Error bounds on the quadrupole moment Θ_xx of 2-pyrone

2-Pyrone, C₅H₄O₂, is the planar ring O–C(O)–CH–CH–CH–CH, numbered 1 to 6 in that order, with O7 on C2. The ring atoms lie on a circle in the yz plane, with z pointing from its centre to O1 and numbers increasing from +z towards +y, and outside bonds are radial. It has O1–C2 = 1.39, C2–C3 = 1.47, C3–C4 = 1.36, C4–C5 = 1.44, C5–C6 = 1.36, C6–O1 = 1.33, C2–O7 = 1.20 and C–H = 1.09 Å. Ĥ is the Coulomb Hamiltonian of 8 π electrons (42 more are frozen) in 7 orbitals: π₁² π₂² π₃² π₄² of Hartree–Fock (RHF) in cc-pVDZ, and the 3 virtual π combinations closest to the STO-3G space. Its rounded integrals define a finite-basis problem, not the continuum one. Energies are in mEh, with totals counted from E(RHF) = −341.398 Eh. The Fock levels are π₁ −665 (57% on O1), π₂ −517 (50% on O7), π₃ −456 (35% on C4), π₄ −330 (28% on C3), π₅ 162 (30% on C4), π₆ 251 (32% on C2) and π₇ 402. Percentages are uncertified weights of orbitals on atoms and, below, of vectors in excitations i → a of the RHF determinant (only the largest are listed).

ψ is the lowest of 490 ¹A′ states (in Cs), and A is the quadrupole moment Θ_xx, ½Σq(3x² − r²) over all charges q, about the centre of nuclear charge (in ea₀²). Operators are projected on these states. Enclose ⟨A⟩ in ψ from the means E, a and standard deviations σ, Δ of Ĥ, A in trial states φ: configuration interaction truncated by excitation rank. A sharp floor under the second level may be used. Bounds are rounded outwards. Widths are taken from the printed bounds; other table entries, intermediate steps and diagnostics use unrounded values.

As an exception, ratios quoted in the text come from the printed numbers. Bounds on sin θ and the margin after ± are rounded up, and the worst-case cos θ down.

The one-electron matrix of A has the rounded eigenvalues 0.59, 1.8, 1.99, 3.08, 3.71, 4.63, 8.07, and the nuclei and frozen electrons add −27.31. Filling the unrounded ones from either end with 4 pairs gives A₋ = −12.5 ≤ A ≤ A₊ = 11.7. Shell by shell, RHF gives −27.307 (nuclei and frozen electrons) + 2×1.921 (π₁) + 2×4.848 (π₂) + 2×2.600 (π₃) + 2×3.496 (π₄) ≈ −1.58. The determinant's Δ² = 2×2.01² (π₂ → π₆) + 2×1.41² (π₂ → π₅) + 2×1.12² (π₂ → π₇) + 2×1.03² (π₁ → π₆) + 2×0.902² (π₄ → π₇) + 2×0.686² (π₁ → π₅) + … ≈ 4.61², and its σ² = 245² is 9.1% π₃ π₄ → π₅ π₇, 7.2% π₃² → π₅² and 6.8% π₂² → π₆². The second ¹A′ level (75% π₄ → π₅), rounded down, is β = 216. A verified Cholesky factorization of Ĥ − β plus a rank-one term proves that only ψ lies below it (this step needs the whole matrix, and is not timed below).

Write ψ = φ cos θ + χ sin θ, with χ ⊥ φ. Any admixture of levels above β adds to the spread of φ's energy, so (Temple, Eckart) tan θ ≤ σ/(β − E), which for CISD is 79.11/(216 + 67.3): at worst, sin θ = 0.2690 and cos θ = 0.9631. If B ⪰ 0 has mean b in φ, Cauchy–Schwarz gives ⟨B⟩ ≥ ⟨ψ|B|φ⟩²/b ≥ (b cos θ − Δ sin θ)²/b for a positive bracket (Weinhold). Here a = −1.80 and Δ = 4.138. For B = A + 12.5 the bracket is 10.70×0.9631 − 4.138×0.2690 = 9.19, so ⟨A⟩ ≥ −12.5 + 9.19²/10.70 ≈ −4.7. For B = 11.7 − A the bracket is 13.50×0.9631 − 4.138×0.2690 = 11.89, so ⟨A⟩ ≤ 11.7 − 11.89²/13.50 ≈ 1.3. Without Δ, the bound a ± (A₊ − A₋) sin θ = −1.80 ± 6.51 is 2.2 times as wide.

The same steps for each trial state, with the milliseconds taken to find it, give:
φ | dimension | ms | E | σ | a | Δ | sin θ ≤ | lower | upper
RHF | 1 | <0.1 | 0.0 | 245 | −1.58 | 4.61 | 0.751 | −11.3 | 9.6
CISD | 91 | 0.6 | −67.3 | 79.1 | −1.80 | 4.14 | 0.269 | −4.7 | 1.3
CISDT | 255 | 4 | −68.1 | 74.5 | −1.83 | 4.13 | 0.254 | −4.5 | 1.0
CISDTQ | 420 | 9 | −71.4 | 12.2 | −1.85 | 4.07 | 0.0424 | −2.21 | −1.47
CISDTQ5 | 480 | 13 | −71.4 | 10.3 | −1.85 | 4.07 | 0.0360 | −2.16 | −1.53

Every interval contains the RHF value, −1.577, so the direction of the correlation shift is not decided. ⟨A⟩ is negative, as CISDTQ is the first to prove. The width at CISDTQ5 is 2.3 times 0.270, the distance from RHF's −1.577 to the uncertified true −1.847.

Diagonalization (uncertified) gives E₀ = −71.45 and ⟨A⟩ = −1.847, and locates the slack. For some of the trial states, the table compares the bound on sin θ that an exact E₀ would allow with the true value, and then shows what the error χ is made of and how much it changes ⟨A⟩:
φ | E − E₀ | Eckart's √((E − E₀)/(β − E₀)) | true sin θ | χ | unsigned cosine of χ and (A − a)φ | linear term, sin 2θ ⟨χ, Aφ⟩ | ⟨A⟩ − a
CISD | 4.1 | 0.13 | 0.057 | 64% quadruples | 0.099 | −0.047 | −0.043
CISDT | 3.4 | 0.11 | 0.049 | 87% quadruples | 0.056 | −0.023 | −0.020
CISDTQ | 0.061 | 0.015 | 0.0051 | 59% 6-fold excitations | 0.030 | −0.0012 | −0.0012
CISDTQ5 | 0.040 | 0.012 | 0.0040 | 97% 6-fold excitations | 0.013 | −0.00043 | −0.00041

At CISDT, the bound on sin θ is 5.2 times the truth: it allows for an error only 287 above E₀, while the root-mean-square excitation is 1520. For CISDT, (A − a)φ is 89% singles and χ mainly quadruples, and taking the two as parallel overstates the linear term 18-fold.

With CISDTQ5's sin θ ≤ 0.0360, other observables are bounded too:
observable | range | RHF | a | Δ | lower | upper
dipole moment μ_y, Σqy over all charges q, about the centre of nuclear charge (in D) | [−34, 34.1] | −3.88 | −3.12 | 5.53 | −3.56 | −2.67
occupation of π₅, the number of electrons in that orbital | [0, 2] | 0 | 0.084 | 0.349 | 0.060 | 0.112